A one-dimensional atom A₂BC with contact forces

The real line holds two bosons A of mass 5 and charge −1, one particle B of mass 4 and charge 1 and a fixed centre C of charge 1. H = Σpᵢ²/2mᵢ + Σgᵢⱼδ(xᵢ − xⱼ) over six pairs (ħ = 1), with the charges' products g(AA) = 1, g(AB) = −1, g(AC) = −1 and g(BC) = 1. Is A₂BC stable, and where is the bottom E of its spectrum?

Decimal bounds, including those on the margin of stability, are rounded outwards (lower ones down, upper ones up). Percentages come from the printed bounds.

A pair of reduced mass μ has the cusp exp(−κ|x|), with κ = −μg: κ(AA) = −1 × 5/2 = −5/2, κ(AB) = 1 × 20/9 = 20/9, κ(AC) = 1 × 5 = 5 and κ(BC) = −1 × 4 = −4. So AB is bound at −½ × 20/9 × 1 = −10/9 and AC is bound at −½ × 5 × 1 = −5/2.

Share each particle's kinetic energy equally among its attractive pairs (two for A, two for B), which then have reduced masses μ(AB) = 40/9 and μ(AC) = 10. Dropping the AA and BC repulsion leaves E ≥ −Σμg²/2 = −130/9 ≥ −14.4445.

Barta: E is at least the least Hψ/ψ of any positive ψ. The product ψ of the six cusps cancels every δ, and decays in each gap at the rate a = Σκ of the pairs spanning it. With vᵢ = −∂ᵢ ln ψ/mᵢ, the six orderings up to reflection have
ordering | a | v | Hψ/ψ = −Σ½mv² | probability
AABC | 85/18, 130/9, 6 | −17/18, −35/18, 19/9, 0 | −1445/648 − 6125/648 − 722/81 = −6673/324 | 0.0018
AACB | 85/18, 130/9, 4/9 | −17/18, −35/18, 0, 1/9 | −1445/648 − 6125/648 − 2/81 = −3793/324 | 0.0249
ABAC | 85/18, 13/18, 6 | −17/18, 1, −19/18, 0 | −1445/648 − 2 − 1805/648 = −2273/324 | 0.0369
ABCA | 85/18, 13/18, 85/18 | −17/18, 1, 0, 17/18 | −1445/648 − 2 − 1445/648 = −2093/324 | 0.0468
ACAB | 85/18, 13/18, 4/9 | −17/18, 0, 1/18, 1/9 | −1445/648 − 5/648 − 2/81 = −733/324 | 0.4978
BAAC | 4/9, 13/18, 6 | −1/9, −1/18, −19/18, 0 | −2/81 − 5/648 − 1805/648 = −913/324 | 0.3918
The least value, in AABC, proves E ≥ −6673/324 ≥ −20.5957. The probabilities go as 1/Πa, and averaging with their unrounded values gives E ≤ −3.1207.

The v need not be a gradient. Squaring ∂ᵢ + mᵢvᵢ proves E ≥ −max Σ½mv² whenever the separation speeds of two neighbours, before and after their exchange, add up to at least −2g: −2 for AA, 2 for AB, 2 for AC and −2 for BC. The centre C keeps v = 0. The optimum rounds to this, with v reversed and negated in mirror images.
ordering | v | Σ½mv²
AABC | −0.01, −1.01, 1.27, 0 | 5.7763
AACB | −0.45, −1.45, 0, 0 | 5.7625
ABAC | −1.14, −0.59, −0.87, 0 | 5.83745
ABCA | −0.68, 0.85, 0, 1.13 | 5.79325
ACAB | −1.09, 0, 0.55, 1.02 | 5.8073
BAAC | −1.36, 0.09, −0.91, 0 | 5.7897
In ABCA, for instance, AB has 1.53 + 0.47 = 2 with BACA, BC has −0.85 − 0.85 = −1.7 with ACBA and CA has 1.13 + 0.87 = 2 with ABAC. Hence E ≥ −5.83745.

For an upper bound, let the rate in a gap depend freely on the two groups that it separates: a = 4.8 for A–ABC, 2.7 for B–A₂C, 7.9 for C–A₂B, 12.4 for A₂–BC and 3.4 for AB–AC.
ordering | probability, rounded to sum to 1 | v | Σ½mv² | contacts Σga
AABC | 0.0325 | −0.96, −1.52, 1.125, 0 | 10.61 | 4.8 − 12.4 + 7.9 = 0.3
AACB | 0.0952 | −0.96, −1.52, 0, 0.675 | 8.991 | 4.8 − 12.4 + 2.7 = −4.9
ABAC | 0.1187 | −0.96, 0.35, −0.9, 0 | 4.574 | −4.8 − 3.4 − 7.9 = −16.1
ABCA | 0.1953 | −0.96, 0.35, 0, 0.96 | 4.853 | −4.8 + 3.4 − 4.8 = −6.2
ACAB | 0.3473 | −0.96, 0, 0.14, 0.675 | 3.264 | −4.8 − 3.4 − 2.7 = −10.9
BAAC | 0.2110 | −0.675, −0.14, −0.9, 0 | 2.985 | −2.7 + 3.4 − 7.9 = −7.2
The unrounded entries give E ≤ −4.4271, and sums of 3, 8 and 24 such functions, with identical particles told apart and then symmetrized, give −4.5344, −4.6342 and −4.6816 (1.4 s).

Against E ≤ −4.6816, relative gaps are 209% for shared kinetic energy, 340% for Barta and 24% for the unrounded v, whose bound is −5.7932 (20 ms). Dropping the AA repulsion lowers that to −7.582. Dropping the BC repulsion lowers that to −6.809. Uncertified, the optimum's multipliers (and the trial state) give probability 0.204 (0.329) to ACAB, 0.245 (0.191) to ABCA and 0.117 (0.168) to BAAC, the trial state's three likeliest orderings, while ⟨δ⟩ is 0.92 (1.29) for AA, 2.37 (1.95) for AB, 3.89 (3.88) for AC and under 0.01 (1.03) for BC.

The same bound on the fragments gives thresholds of −65/18 for AB + AC, at least −3.6001 for A + ABC, at least −3.4723 for B + A₂C, at least −2.0529 for C + A₂B and 0 for A₂ + BC. So A₂BC is stable, by at least 1.0704 and at most 2.1821, against AB + AC.